Bounds from closed walks for the Hubbard model on the stacked honeycomb lattice at n = 1

Spin-½ electrons move on an infinite three-dimensional lattice with sites A and B in each cell. Each cell's bonds, with the far end's cell offset in brackets, are of two types:
  α: A–B, B–A(1,0,0), B–A(0,1,0), with t = 1
  β (between layers): A–A(0,0,1), B–B(0,0,1), with t = 0.25
Each site has five bonds.

  H = −Σ_bonds t T_ij + Σ_sites U d_i,

with T_ij = Σ_σ (c†_iσ c_jσ + h.c.), n_i = n_i↑ + n_i↓ and d_i = n_i↑ n_i↓. Here U = 2. There is n = 1 electron per site, and e is the ground-state energy per site. What do closed walks prove about e and ⟨d⟩?

Bounds are rounded outwards (lower ones down, upper ones up). Gaps come from the printed bounds.

The Langer–Mattis bound. The lattice is bipartite, so averaging over particle–hole conjugation makes every ⟨n_iσ⟩ = ½. Then b_iσ = (2n_i,−σ − 1)c_iσ has {b, b†} = 1 and ⟨{c, b†}⟩ = 0, so c and b obey Pauli's principle as two orbitals would. Since d = (c†b + b†c)/4 + n_σ/2, H is quadratic in them apart from U/4 per site, and a level ε of the hopping matrix gives the block [[ε, 0.25], [0.25, 0]] for each spin. Filling the negative levels gives
  e ≥ 0.5 − avg √(ε² + 0.25),
where avg is the mean over that matrix's spectrum. The Fermi sea in a staggered magnetic field ±Δ has ⟨d_i⟩ = ¼ − m_i², m_i being its staggered shift of ⟨n_i↑⟩. With |U|m² ≥ 2Δm − Δ²/|U|,
  e ≤ 0.5 + Δ²/2 − avg √(ε² + Δ²).

At wave vector k the levels solve ε² + (cos k₃)ε − 2.875 − 2 cos k₁ − 2 cos k₂ − 2 cos(k₁ − k₂) + 0.125 cos 2k₃ = 0. Let w count the walks of j steps to each site, weighted by the product of their t. Then Σw², averaged over the start, is M_2j = avg ε^2j.
  From A (and likewise B), by j:
    1: 1 on B(−1,0,0), B(0,−1,0), B; 0.25 on A(0,0,−1), A(0,0,1). Σw² = 3.125.
    2: 3.125 on A; 1 on A(−1,0,0), A(−1,1,0), A(0,−1,0), A(0,1,0), A(1,−1,0), A(1,0,0); 0.5 on B(−1,0,−1), B(−1,0,1), B(0,−1,−1), B(0,−1,1), B(0,0,−1), B(0,0,1); 0.0625 on A(0,0,−2), A(0,0,2). Σw² = 2211/128.
Carried on to j = 6, this gives M_2 = 3.125, M_4 = 2211/128, M_6 ≈ 122.18, M_8 ≈ 989.52, M_10 ≈ 8720.6 and M_12 ≈ 81397. Numbers marked ≈ are rounded from exact fractions, which the later steps use.

In x = ε², the square root has negative even derivatives and positive odd ones. So Gauss's quadrature overestimates its mean, and Radau's, with an extra node at x = 0, underestimates it.
  One Gauss node, at M_2: e ≥ 0.5 − √(3.125 + 0.25) ≥ −1.3372.
  One Radau node, at M_4/M_2 = 5.5275 with weight M_2²/M_4 = 1250/2211, and Δ = 0.6: 0.5 + 0.18 − (961/2211) × 0.6 − (1250/2211)√(5.5275 + 0.36) gives e ≤ −0.9525.
More nodes are zeros of the orthogonal polynomials P_(j+1) = εP_j − a_j P_(j−1), with a_j = 3.125, 2.4025, ≈3.5570, ≈2.6787, ≈3.4662, ≈2.7769. An equation with ≈ has rounded coefficients, and the nodes solve the exact one. Each sum is of weight × square root, and its bound is certified from unrounded values.
  Gauss, to M_6: x² − 9.0845x + 11.116 ≈ 0 at 1.45739 and 7.62715; 0.72971 × 1.30667 + 0.27029 × 2.80663 ≈ 1.71209, so e ≥ −1.2121.
  Radau, to M_8, Δ = 0.41: x² − 11.763x + 25.922 ≈ 0 at 2.93694 and 8.82632; 0.24826 × 0.41000 + 0.59600 × 1.76211 + 0.15574 × 2.99907 ≈ 1.61908, so e ≤ −1.0350.
  Gauss, to M_10: x³ − 15.229x² + 57.411x − 38.529 ≈ 0 at 0.85354, 4.63335 and 9.74255; 0.52054 × 1.05050 + 0.38959 × 2.20983 + 0.08987 × 3.16110 ≈ 1.69184, so e ≥ −1.1919.
  Radau, to M_12, Δ = 0.32: x³ − 18.006x² + 90.076x − 110.51 ≈ 0 at 1.82551, 5.87306 and 10.30777; 0.16171 × 0.32000 + 0.50847 × 1.38849 + 0.27126 × 2.44448 + 0.05856 × 3.22648 ≈ 1.60979, so e ≤ −1.0585.
Walks of 16 steps give −1.1861 ≤ e ≤ −1.0675, and of 24 steps give −1.1833 ≤ e ≤ −1.0743, and of 32 steps give −1.1829 ≤ e ≤ −1.0764, in 0.1 s. By Radau's rule the lower formula is at most −1.1825.

Anderson's bound instead spreads one cell of H − μN over equivalent terms of an operator h on the sites B000 A001 B001 B002 A011 A101, numbered from 1, and takes its lowest level over all particle numbers. Sites are named by position, so B100 is site B of cell (1,0,0). The best weights, at μ = 1, round to
  h = −3(T_23 + T_35 + T_36)/3 − 0.5(T_13 + T_34)/2 + 4 d_3 − 2 n_3.
With 0, 1, 2, … electrons the lowest levels are about 0.00, −3.03, −4.674, −4.674, −4.674, −4.674, −4.674, −4.674, −4.674, −4.674, −4.674, −3.03, 0.00. The proved minimum gives e ≥ [−4.6743 + 1 × 2]/2 ≥ −1.3372.
Below, U varies, and the best bounds' gap is relative to |upper bound|.
U | Langer–Mattis | cluster | upper bound | gap
0.5 | −1.4631 | −1.6472 | −1.4473 | 1.1%
1 | −1.3586 | −1.5354 | −1.3229 | 2.7%
2 | −1.1829 | −1.3372 | −1.0764 | 9.9%
4 | −0.9258 | −1.0311 | −0.6906 | 34%
8 | −0.6246 | −0.6442 | −0.3769 | 66%
The cluster is better in no row. At large U the two formulas tend to −6.25/|U| and −3.125/|U|.

Thus, at U = 2, −1.1829 ≤ e ≤ −1.0764. The lower bound comes from walks of 32 steps, by a separate certificate that is not shown. Since e is concave in U with slope ⟨d⟩, the chord to U = 8 gives ⟨d⟩ ≥ (−0.6246 + 1.0764)/6 ≥ 0.075, and that to U = 0 gives ⟨d⟩ ≤ (−1.0764 + 1.5810)/2 ≤ 0.253, no better than the obvious ¼. The bound −1.5810 at U = 0 is from the same Gauss rule. Uncertified, the lower formula's slope is 0.157, and a mean-field state with about the energy of the upper bound has 0.248.